Stability against breakup of a biexciton with hole masses 5 and 1 and electron masses 10 and 2 in a plane

Four point charges move in a continuous plane, with H = Σ pᵢ²/2mᵢ + Σᵢ<ⱼ qᵢqⱼ/rᵢⱼ and ħ = 1. Particles 1 to 4 have charges −1, +1, −1, +1 and masses 10, 5, 2, 1. E is the bottom of the spectrum, at zero total momentum. Labels such as 12 name groups of particles. Is there a bound state, and by how much?

All bounds are rounded outwards (lower ones down, upper ones up), with T and the required −V rounded up. Percentages come from the printed numbers and, except the first trial function's, are rounded down.

By the HVZ theorem the continuum starts at the lowest breakup into two fragments. A trial energy proves binding only against lower bounds on those. A fragment with no attraction counts as 0, and a pair with attraction −g/r and ν = 1/mᵢ + 1/mⱼ has −2g²/ν. Triples are bounded below by a verified local energy (Barta) or by their pairs. Upper bounds come from Gaussians or from their own breakups. Rounded outwards:
12: g = 1, ν = 0.3, energy [−6.6667, −6.6666]
14: g = 1, ν = 1.1, energy [−1.8182, −1.8181]
23: g = 1, ν = 0.7, energy [−2.8572, −2.8571]
34: g = 1, ν = 1.5, energy [−1.3334, −1.3333]
123: [−6.6836, −6.6666], not shown to be below its pair 12
124: [−6.6825, −6.6666], not shown to be below its pair 12
134: [−1.9141, −1.8974], at least 4.3% below its pair 14
234: [−2.8660, −2.8572], not shown to be below its pair 23

The breakups are:
fragments | their charges | energy
12 + 34 | 0, 0 | [−8.0001, −7.9999]
124 + 3 | +1, −1 | [−6.6825, −6.6666]
123 + 4 | −1, +1 | [−6.6836, −6.6666]
14 + 23 | 0, 0 | [−4.6754, −4.6752]
234 + 1 | +1, −1 | [−2.8660, −2.8572]
134 + 2 | −1, +1 | [−1.9141, −1.8974]
13 + 24 | −2, +2 | 0
The lowest is 12 + 34.

A first trial function is exp(−Σ aᵢⱼrᵢⱼ²), with a₁₂ = 17, a₁₄ = 0.0087, a₂₃ = 0.022, a₃₄ = 0.69 and the rest zero. Its kinetic energy is Σaν ≈ (17 × 0.3 + 0.0087 × 1.1 + 0.022 × 0.7 + 0.69 × 1.5) ≈ 6.16. Each ⟨1/r⟩ is √(2π/Ω), where Ω is the pair's resistance in a network of conductances aᵢⱼ: Ω₁₂ = 0.05880, Ω₁₃ = 32.72, Ω₁₄ = 33.34, Ω₂₃ = 32.69, Ω₂₄ = 33.32, Ω₃₄ = 1.436. The potential energy is −10.34 + 0.4382 − 0.4341 − 0.4384 + 0.4342 − 2.092 ≈ −12.43. The total, about −6.27, is 22% short of −8.0001.

Sums of such Gaussians, with every aᵢⱼ locally optimized as a random search adds terms, under a growing cap on their widths, give in ball arithmetic the upper bounds U. Margins are relative, and rounded down.
Gaussians | U | margin below −8.0001 | seconds
1 | −6.27 | −21.7% | 0.07
3 | −7.57 | −5.38% | 0.2
8 | −7.95 | −0.627% | 0.6
20 | −7.9960 | −0.0513% | 1.3
60 | −8.0087 | 0.107% | 2.5
200 | −8.0126 | 0.156% | 8.6

U first passes −8.0001 with 60 Gaussians. The system is bound, by at least 0.0125. A separate splitting of H into triples gives E ≥ −8.536, so the binding energy is at most 0.537.

In the last trial state (⟨1/r⟩ is rounded so as to raise the energy, and ⟨r⟩ is uncertified):
pairs | qᵢqⱼ | ⟨1/r⟩ | ⟨r⟩ | ⟨r⟩ of the pair alone
12 | −1 | 13.216 | 0.152 | 0.150
13 | +1 | 0.88924 | 2.52 | –
14 | −1 | 0.88639 | 2.57 | 0.550
23 | −1 | 0.98344 | 2.52 | 0.350
24 | +1 | 0.83650 | 2.58 | –
34 | −1 | 2.6641 | 0.748 | 0.750
Its potential energy is thus V ≤ −16.024, and its kinetic energy is found to be T ≤ 21.970/m₁ + 21.973/m₂ + 1.0011/m₃ + 0.92061/m₄. For other masses the same state, best dilated, gives E ≤ −V²/(4T). That proves binding if it's below each breakup whose fragments don't have opposite charges, since a 1/r tail binds any that do. For example:
change | T | E ≤ | those breakups ≥ | verdict
m₁ × 0.8 | 8.5621 | −7.497 | −7.488 (12 + 34) | bound
m₁ × 1.25 | 7.5734 | −8.476 | −8.477 (12 + 34) | undecided
m₂ × 0.8 | 9.1115 | −7.045 | −7.048 (12 + 34) | undecided
m₂ × 1.25 | 7.1339 | −8.998 | −9.026 (12 + 34) | undecided
m₃ × 0.8 | 8.1379 | −7.888 | −7.898 (12 + 34) | undecided
m₃ × 1.25 | 7.9127 | −8.112 | −8.096 (12 + 34) | bound
m₄ × 0.8 | 8.2430 | −7.787 | −7.810 (12 + 34) | undecided
m₄ × 1.25 | 7.8287 | −8.199 | −8.206 (12 + 34) | undecided
At the original masses it's enough that −V ≥ 16.013 > √(4 × 8.0128 × 8.0001). The repulsions add up to at most 1.726 and can only raise thresholds, so they could all be 0.63% stronger.